Is there a bond in the 3dπg state of an electron and the charges 0.5 and 0.5?

An electron in ℝ³ has H = −½Δ − 0.5/r_A − 0.5/r_B in atomic units, with A and B fixed R apart. In ξ = (r_A+r_B)/R and η = (r_B−r_A)/R, the level that becomes 3d in the united atom, 3dπg, has axial angular momentum m = 1, no node in ξ and one node in η. With its energy E(R), does W = E + 0.25/R have a well, or dip under its limit at infinite R?

Bounds are rounded outwards (lower ones down, upper ones up), with the well's depth and R²E rounded down, and distances after "good to" up. The percentage comes from the printed numbers.

At large R, 3dπg becomes the antisymmetric pair of n = 2 parabolic states with n₁ = 0, n₂ = 0, at −1/32. There W ≈ −1/32 − 1/(4R) + 12/R³ (uncertified), which attracts at long range through the charges 0.5 and −0.5 of the fragments.

With E = −2p²/R², 2r_Ar_B(H−E) is the sum of X = −∂(ξ²−1)∂ + 1/(ξ²−1) + p²(ξ²−1) − Rξ on ξ > 1 and Y = −∂(1−η²)∂ + 1/(1−η²) + p²(1−η²) on |η| < 1. X's lowest eigenvalue α and Y's second β grow with p and cancel at the level, so 3dπg lies above a trial energy exactly when α + β > 0 there. On Laguerre and Legendre series, X and Y are diagonal plus a sum of squares. Dropping the squares beyond a cut gives exact floors under α and β, and zeroing the coefficients beyond it gives ceilings.
An uncertified scan of the curve suggests three distances, and their energies the trial value W = −0.0398, where p² = 0.125R + 0.0199R²:
R = 15, p² ≈ 6.3525: α ≥ −9.24 and β ≥ 9.47, so α + β ≥ 0.23.
R = 20, p² ≈ 10.460: α ≤ −11.59 and β ≤ 11.55, so α + β ≤ −0.04.
R = 25, p² ≈ 15.563: α ≥ −13.88 and β ≥ 13.93, so α + β ≥ 0.05.
So W is under −0.0398 at 20 but above it at 15 and 25, and has a minimum between. Shorter cuts at N Laguerre and L Legendre terms of the right parity show how many that takes:
N | L | W(15) ≥ | W(20) ≤ | W(25) ≥ | well? | time
2 | 2 | −0.03894 | −0.03995 | −0.04160 | undecided | 10 ms
2 | 3 | −0.03879 | −0.03997 | −0.03970 | yes | 10 ms
3 | 4 | −0.03875 | −0.03997 | −0.03966 | yes | 10 ms

Closer triples narrow it. W(21) is at least 6.9×10⁻⁶ under W(20) and 3.7×10⁻⁵ under W(22). W(20.6) is at least 1.3×10⁻⁶ under W(20.4) and 6.4×10⁻⁷ under W(20.8). W(20.64) is at least 2.5×10⁻⁹ under W(20.62) and 1.6×10⁻⁸ under W(20.66). So a minimum lies within 0.02 of 20.64, where W ≤ −0.03998.

Here are more enclosures along 3dπg. The kinetic energy T, and W's slope, which the virial theorem gives as −(W+T)/R from unrounded values, are uncertified.
R | E | W + 1/32 | T | slope
12 | [−0.05689, −0.05688] | [−0.00481, −0.00479] | 0.0520 | −0.0013
17 | [−0.05427, −0.05426] | [−0.00832, −0.00830] | 0.0442 | −0.00028
21 | [−0.05190, −0.05189] | [−0.00875, −0.00873] | 0.0396 | 2×10⁻⁵
26 | [−0.04914, −0.04913] | [−0.00828, −0.00826] | 0.0358 | 0.00014
33 | [−0.04598, −0.04597] | [−0.00716, −0.00714] | 0.0330 | 0.00016
52 | [−0.04082, −0.04081] | [−0.00477, −0.00475] | 0.0314 | 8.9×10⁻⁵
80 | [−0.03749, −0.03748] | [−0.00312, −0.00310] | 0.0313 | 3.9×10⁻⁵

To cover the gaps between these points, note that the product RE falls as R grows, with slope −T. So a floor under E at R keeps W ≥ −0.047 inwards as far as (RE + 0.25)/(−0.047):
E(80) ≥ −0.0375 gives RW ≥ −2.75, good to 59.
E(59) ≥ −0.0397 gives RW ≥ −2.0923, good to 45.
E(45) ≥ −0.0423 gives RW ≥ −1.6535, good to 35.2.
E(35.2) ≥ −0.0452 gives RW ≥ −1.34104, good to 28.6.
E(28.6) ≥ −0.0479 gives RW ≥ −1.11994, good to 23.9.
E(23.9) ≥ −0.0503 gives RW ≥ −0.95217, good to 20.3.
E(20.3) ≥ −0.0524 gives RW ≥ −0.81372, good to 17.4.
E(17.4) ≥ −0.0541 gives RW ≥ −0.69134, good to 14.8.
E(14.8) ≥ −0.0556 gives RW ≥ −0.57288, good to 12.2.
E(12.2) ≥ −0.0569 gives RW ≥ −0.44418, good to 9.5.
E(9.5) ≥ −0.0577 gives RW ≥ −0.29815, good to 6.4.
E(6.4) ≥ −0.0576 gives RW ≥ −0.11864, good to 2.6.
E(2.6) ≥ −0.0561 gives RW ≥ 0.10414, good to 0.
That is 13 steps. W ≥ −0.0415 takes 32 steps (0.3 s). W ≥ −0.0402 takes 89 steps (0.8 s).

As the lowest level of its symmetry, 3dπg also has a concave R²E, since in lengths scaled by R it is the minimum of expectation values that are linear in R. So its chords are floors. W ≥ −0.0415 takes 8 chords, among them (coefficients rounded)
10 to 15: R²E from −5.76 to −12.47, so W ≥ 7.66/R² − 1.092/R ≥ −0.03892
15 to 20: R²E from −12.47 to −21, so W ≥ 13.12/R² − 1.456/R ≥ −0.04040
20 to 30: R²E from −21 to −42.51, so W ≥ 22.02/R² − 1.901/R ≥ −0.04103
30 to 40: R²E from −42.51 to −69.76, so W ≥ 39.24/R² − 2.475/R ≥ −0.03903
40 to 80: R²E from −69.76 to −239.9, so W ≥ 100.38/R² − 4.0035/R ≥ −0.03992
The closer floor −0.04001 takes 14 chords.

So the least W for R ≤ 80 is in [−0.04001, −0.03998], a gap of 0.34% of the depth 0.00873 that comes next. 3dπg is bound by at least 0.00873 hartree (0.23 eV) against −1/32. Multiplying both charges by t, at R/t, multiplies E by t² and the repulsion by t³, so it stays bound for t < 1 + 0.00873×20.64/0.25, which is at least 1.72.